Boundary terms in a cluster bound for the Hubbard model on the square lattice with diagonal bonds at n = 1

Spin-½ electrons move on an infinite two-dimensional lattice. The bond vectors, in the lattice basis, are of two types:
  α (sides): (1,0), (0,1), with t = 1
  β (diagonals): (1,1), (1,−1), with t = −0.2
Each site has eight bonds.

  H = −Σ_bonds t T_ij + Σ_sites U d_i,

with T_ij = Σ_σ (c†_iσ c_jσ + h.c.), n_i = n_i↑ + n_i↓ and d_i = n_i↑ n_i↓. Here U = 2. There is n = 1 electron per site, and e is the ground-state energy per site.

Take the cluster 00 01 02 10 11 12, with sites numbered 1 to 6 in that order. Sites are named by position, so 10 is the site at (1,0). Which equalities between the means of equivalent operators raise its lower bound on e most, starting from equal weights?

Bounds are rounded outwards (lower ones down, upper ones up). Gaps and percentages come from the printed numbers.

Averaging a ground state over the lattice's symmetries keeps its energy and gives equivalent terms equal means. So if a cluster operator h has the same total coefficient, for each type of term, as one cell of H − μ Σ n_i, then e − μ = ⟨h⟩, which is at least the lowest level λ of h over all sectors of particle number and Sᶻ. Each bound has its own best μ, and a cluster's means refer to a mixture of the lowest states of h with the right density. The cluster has the bonds α 12 14 23 25 36 45 56, β 15 24 26 35. Equal weights give
  h = −(2/7)(T_12 + T_14 + T_23 + T_25 + T_36 + T_45 + T_56) + 0.1(T_15 + T_24 + T_26 + T_35) + (1/3)(d_1 + d_2 + d_3 + d_4 + d_5 + d_6) − μ[(1/6)(n_1 + n_2 + n_3 + n_4 + n_5 + n_6)],
and e ≥ −1.7371 at μ ≈ 0.00. The largest sector has 400 states. Some of the means that should agree are (uncertified)
  T_12 1.362, T_14 0.988, T_25 0.054.

Upper bounds come from trial states. Uncorrelated sites, filled at random so as to minimize just the on-site terms, have energy 0. A Hartree–Fock state with no appreciable local spins and about equal densities on all sites gives e ≤ −1.1410. Separate strips holding 3/4 of the bonds, in matrix-product states of bond dimension 50, give e ≤ −1.0091. A gap is the distance from a lower bound to −1.1410, relative to the energy 1.1410 gained over the uncorrelated sites.

If operators F and G are equivalent in the lattice, a multiple of F − G may be added to h, and the best one forces ⟨F⟩ = ⟨G⟩. Below, operators are averaged over the permutations generated by (1 3)(4 6) and (1 4)(2 5)(3 6). We write S_i for the spin at i, X_ij = Σ_σ (c†_iσ c_jσ + h.c.) n_i,−σ, Y_ij = Σ_σ (c†_iσ c_jσ + h.c.)(n_i,−σ − n_j,−σ)², S_ij = ½ c†_i σ c_j + h.c. (σ being the Pauli matrices) and R_kij = c†_k↑ c†_k↓ (c_i↓ c_j↑ + c_j↓ c_i↑) + h.c. For the five types of operator whose means disagree most, among simple ones on up to three orbitals, imposing just the most violated relation gives
  T_12 − T_25, with mean 1.308: e ≥ −1.6191;
  n_1 T_45 − n_1 T_25, with mean 1.306: e ≥ −1.6218;
  Y_12 − Y_25, with mean 0.995: e ≥ −1.6353;
  X_12 − X_25, with mean 0.668: e ≥ −1.6406;
  S_2·S_15 − S_1·S_24, with mean 0.284: e ≥ −1.6789.
Each step below makes such trials and keeps the best, reoptimizing all coefficients. An arrow is a translation, and ~ another symmetry.
step | F | G | their sites | ⟨F⟩, ⟨G⟩ before | both after | lower bound | its rise as a share of the starting gap
1 | T_12 | T_25 | 00 01 ~ 01 11 | 1.362, 0.054 | 0.913 | −1.6191 | 20%
2 | Y_14 | Y_12 | 00 10 ~ 00 01 | 0.966, 0.708 | 0.738 | −1.6094 | 1.6%
3 | d_2 T_45 | d_1 T_25 | 01 10 11 ~ 00 01 11 | 0.212, 0.112 | 0.146 | −1.5933 | 2.7%
4 | S_2·S_5 | S_1·S_2 | 01 11 ~ 00 01 | −0.168, −0.209 | −0.180 | −1.5903 | 0.5%
5 | Y_25 | Y_12 | 01 11 ~ 00 01 | 0.741, 0.711 | 0.705 | −1.5896 | 0.1%
6 | d_2 T_14 | d_1 T_45 | 01 00 10 ~ 00 10 11 | 0.169, 0.145 | 0.153 | −1.5882 | 0.2%
7 | n_1 T_45 | n_2 T_45 | 00 10 11 ~ 01 10 11 | 0.992, 0.957 | 0.981 | −1.5867 | 0.3%
8 | R_245 | R_214 | 01 10 11 ~ 01 00 10 | 0.004, −0.006 | 0.001 | −1.5864 | 0.1%
9 | X_21 | X_14 | 01 00 ~ 00 10 | 0.493, 0.484 | 0.490 | −1.5863 | 0.02%

At step 3 the largest mismatch, 0.188 between n_2 n_5 and n_1 n_4, would have gained 0.0052, against 0.0161 for the one kept. Steps 2, 3, 4, 5, 6, 7, 8 and 9 bring in operators that h did not contain. Rounded to three decimals, the final certificate, at μ = 0.011, adds to h
  0.22(T_12 − T_25) + 0.12(Y_14 − Y_12) + 0.307(d_2 T_45 − d_1 T_25) + 0.115(S_2·S_5 − S_1·S_2) + 0.07(Y_25 − Y_12) + 0.17(d_2 T_14 − d_1 T_45) + 0.107(n_1 T_45 − n_2 T_45) + 0.041(R_245 − R_214) + 0.027(X_21 − X_14).
With 0, 1, 2, … electrons the lowest levels are about 0.00, −0.61, −1.16, −1.41, −1.548, −1.595, −1.597, −1.53, −1.46, −1.12, −0.66, 0.63, 1.98. The proved minimum gives e ≥ −1.5974 + 0.011 = −1.5864. A separate certificate, not shown, has less rounded coefficients, and its own minimum over all particle numbers gives −1.5863.

Optimizing the weights of H's terms imposes 4 relations and gives −1.5972. Whole families, with P_ij = c†_i↑ c†_i↓ c_j↓ c_j↑ + h.c., add to that:
family | more relations | lower bound | share of that gap closed
+ Y_ij | 2 | −1.5880 | 2.0%
+ d_k S_i·S_j | 4 | −1.5954 | 0.4%
+ P_ij | 2 | −1.5961 | 0.2%
+ d_i d_j | 2 | −1.5962 | 0.2%
+ X_ij | 4 | −1.5963 | 0.2%
+ d_k T_ij | 4 | −1.5965 | 0.2%
+ n_i n_j | 2 | −1.5965 | 0.2%
+ S_k·S_ij | 4 | −1.5967 | 0.1%
+ R_kij | 4 | −1.5967 | 0.1%
+ n_i d_j | 4 | −1.5968 | 0.1%
+ S_i·S_j | 2 | −1.5969 | 0.1%
+ n_k S_i·S_j | 4 | −1.5969 | 0.1%
+ the families on up to two orbitals together | 18 | −1.5855 | 2.6%
+ the families on up to three orbitals together | 43 | −1.5835 | 3.0%
The first eight families' largest mismatches at the optimized weights are Y_14 0.794 against Y_12 0.728; d_2 S_1·S_4 −0.027 against d_2 S_4·S_5 −0.031; P_14 0.112 against P_12 0.098; d_2 d_5 0.021 against d_1 d_2 0.016; X_15 0.114 against X_24 0.099; d_2 T_45 0.155 against d_1 T_25 0.145; n_1 n_2 0.902 against n_1 n_4 0.887; S_1·S_24 −0.051 against S_2·S_15 −0.067.
The families n_k n_i n_j and n_k T_ij, with five relations in all, gain next to nothing alone and have no row. The last row took 0.9 s from a warm start, and the nine chosen relations reach 98% of its gain over their starting point.

The gap 0.4425 of the best bound splits among the terms of H by the difference of their uncertified means:
term | coefficient per site | mean in the bound | in the best trial state | part of the gap
d_i | 2 | 0.1877 | 0.2500 | 0.125
T_ij on α bonds | −2 | 0.9794 | 0.8026 | 0.354
T_ij on β bonds | 0.4 | −0.0001 | −0.0898 | −0.036

Result: −1.5835 ≤ e ≤ −1.1410, a gap of 39%. The lower bound comes from adding the families on up to three orbitals together, by a separate certificate that is not shown.